Where the heavier nuclei go in HeH₅⁶⁺ as a piece of the diamond lattice

Sites 1–6 are fixed at (0,0,0), (0,2,2), (1,1,1), (2,2,0), (3,3,1) and (4,4,0), in units of 0.7/√3. Arrangement I has He on 1; II has He on 2; III has He on 3; IV has He on 4; V has He on 5; VI has He on 6. The other sites hold protons. An electron in ℝ³ has H = −½Δ − Σ Zᵢ/rᵢ in atomic units, Zᵢ being the 6 charges and rᵢ its distances to them. How do I, II, III, IV, V and VI rank by the ground energy E, and by E + U with the nuclear repulsion U?

Bounds are rounded outwards (lower ones down, upper ones up). Differences and the percentage come from the printed bounds.

First, each one's point group, its repulsion, and the upper bound from an atomic orbital exp(−Zᵢrᵢ) on the best site:
I (C₁): U = 6/0.7 + 7/√(3.92/3) + 1/√(5.39/3) + 3/√(9.31/3) + 1/√3.92 + 2/√(15.68/3) is in [18.5240, 18.5241]. Site 1 feels the potential 1/0.7 + 2/1.14 + 1/1.76 + 1/2.29 ≈ 4.19, and gives E ≤ −5.91.
II (C₁): U = 6/0.7 + 7/√(3.92/3) + 2/√(5.39/3) + 2/√(9.31/3) + 2/√3.92 + 1/√(15.68/3) is in [18.7701, 18.7702]. Site 2 feels the potential 1/0.7 + 2/1.14 + 1/1.34 + 1/1.98 ≈ 4.43, and gives E ≤ −6.14.
III (C₁): U = 8/0.7 + 6/√(3.92/3) + 1/√(5.39/3) + 3/√(9.31/3) + 1/√3.92 + 1/√(15.68/3) is in [20.0689, 20.0690]. Site 3 feels the potential 3/0.7 + 1/1.14 + 1/1.76 ≈ 5.73, and gives E ≤ −7.07.
IV (C₁): U = 7/0.7 + 8/√(3.92/3) + 1/√(5.39/3) + 2/√(9.31/3) + 1/√3.92 + 1/√(15.68/3) is in [19.8223, 19.8224]. Site 4 feels the potential 2/0.7 + 3/1.14 ≈ 5.49, and gives E ≤ −6.97.
V (C₁): U = 7/0.7 + 6/√(3.92/3) + 2/√(5.39/3) + 3/√(9.31/3) + 1/√3.92 + 1/√(15.68/3) is in [19.3864, 19.3865]. Site 5 feels the potential 2/0.7 + 1/1.14 + 1/1.34 + 1/1.76 ≈ 5.05, and gives E ≤ −6.58.
VI (C₁): U = 6/0.7 + 6/√(3.92/3) + 1/√(5.39/3) + 3/√(9.31/3) + 2/√3.92 + 2/√(15.68/3) is in [18.1543, 18.1544]. Site 6 feels the potential 1/0.7 + 1/1.14 + 1/1.76 + 1/1.98 + 1/2.29 ≈ 3.82, and gives E ≤ −5.57.

By Lieb's monotonicity theorem, E can't fall if none of the 15 distances shrinks. No matching of equal nuclei does that for any two of I, II, III, IV, V and VI.

Write E = −k²/2. Relative to −½Δ + k²/2, each k/rᵢ has the eigenvalue 1/n on the nth shell of Sturmians (hydrogen orbitals with exponent k) about its site. Raising these to 1/(N+1) past shell N can only strengthen the attraction, and dropping them only weaken it, so finite matrices enclose E (Birman–Schwinger). The table has these enclosures, and how many of the 15 pairs they order.
N | I | II | III | IV | V | VI | by E | by E+U | time
2 | [−7.64, −5.22] | [−7.69, −5.36] | [−8.20, −5.82] | [−8.04, −5.72] | [−7.88, −5.44] | [−7.47, −4.90] | 0 | 0 | 0.2 s
4 | [−6.93, −6.56] | [−7.05, −6.72] | [−7.59, −7.21] | [−7.50, −7.23] | [−7.22, −6.89] | [−6.63, −6.30] | 9 | 9 | 0.3 s
6 | [−6.859, −6.773] | [−6.990, −6.913] | [−7.522, −7.429] | [−7.452, −7.387] | [−7.152, −7.069] | [−6.563, −6.485] | 14 | 14 | 0.9 s
8 | [−6.844, −6.809] | [−6.976, −6.944] | [−7.506, −7.468] | [−7.440, −7.412] | [−7.138, −7.102] | [−6.549, −6.517] | 15 | 15 | 5.1 s

With the best bounds above, the differences in E are IV − III in [0.028, 0.094], V − IV in [0.274, 0.338], II − V in [0.126, 0.194], I − II in [0.100, 0.167] and VI − I in [0.260, 0.327]. So III < IV < V < II < I < VI. The widest enclosure is 4.1% of the least difference between III and VI, 0.919. The differences in E + U are I − VI in [0.042, 0.110], II − I in [0.079, 0.147], V − II in [0.422, 0.491], IV − V in [0.097, 0.162] and III − IV in [0.152, 0.219]. So VI < I < II < V < IV < III.